A Landau-level droplet of eight bosons at L = 6 with V₀ and V₂ repulsion: bounds from pair numbers

Eight bosons in the plane are restricted to one Landau level, with orbitals of angular momentum 0, 1, 2, … and total angular momentum L = 6, which leaves 11 states. A pair of relative angular momentum m (even) has the energy V_m = 1 at m = 0, 0.5 at m = 2 and 0 beyond. Bound the least interaction energy E.

After allowing for any numerical error, bounds are rounded outwards (lower ones down, upper ones up).

The energy is Σ V_m n_m, where n_m ≥ 0 is the mean number of pairs with that m, so conditions on the n_m bound it from below. The m of the 28 pairs sum to 8/2 times the part of L that isn't in the centre of mass, so Σ m n_m ≤ 8·6/2 = 24, a mean m ≤ 6/7. The optimum, on the convex hull of V_m, is n₀ = 22 and n₄ = 6, with V₀ = 1 and V₄ = 0, so E ≥ 22·1 + 6·0 → 22.000.

The guiding-centre structure factor at wave number √x is a mean square. Averaged over directions, that says S(x) = 4 exp(x/2) + Σ n_m L_m(x) ≥ 0, with Laguerre's L_m. That optimum satisfies this at all 19 points tried, so nothing is gained.

From above, the best single configuration, in the orbitals 0⁵ 2³ (exponents are occupations), has n₀, n₂, …, n₆ ≈ 18.63, 8.25, 1.13, 0 and, from all its unrounded n_m, E ≤ 22.750. Diagonalization gives 19.73, 4.53, 3.73, 0 and E ≤ 22.001. So the pair bound is already sharp, to within 10⁻⁶ before rounding.

For L = 3 to 8, the best of these methods, rerun at each L, put E in [25.000, 25.001], [24.000, 24.001], [23.000, 23.001], [22.000, 22.001], [21.000, 21.001], [20.000, 20.001]. So it falls strictly on reaching L = 4, 5, 6, 7 and 8, where the lowest state can't be a centre-of-mass excitation.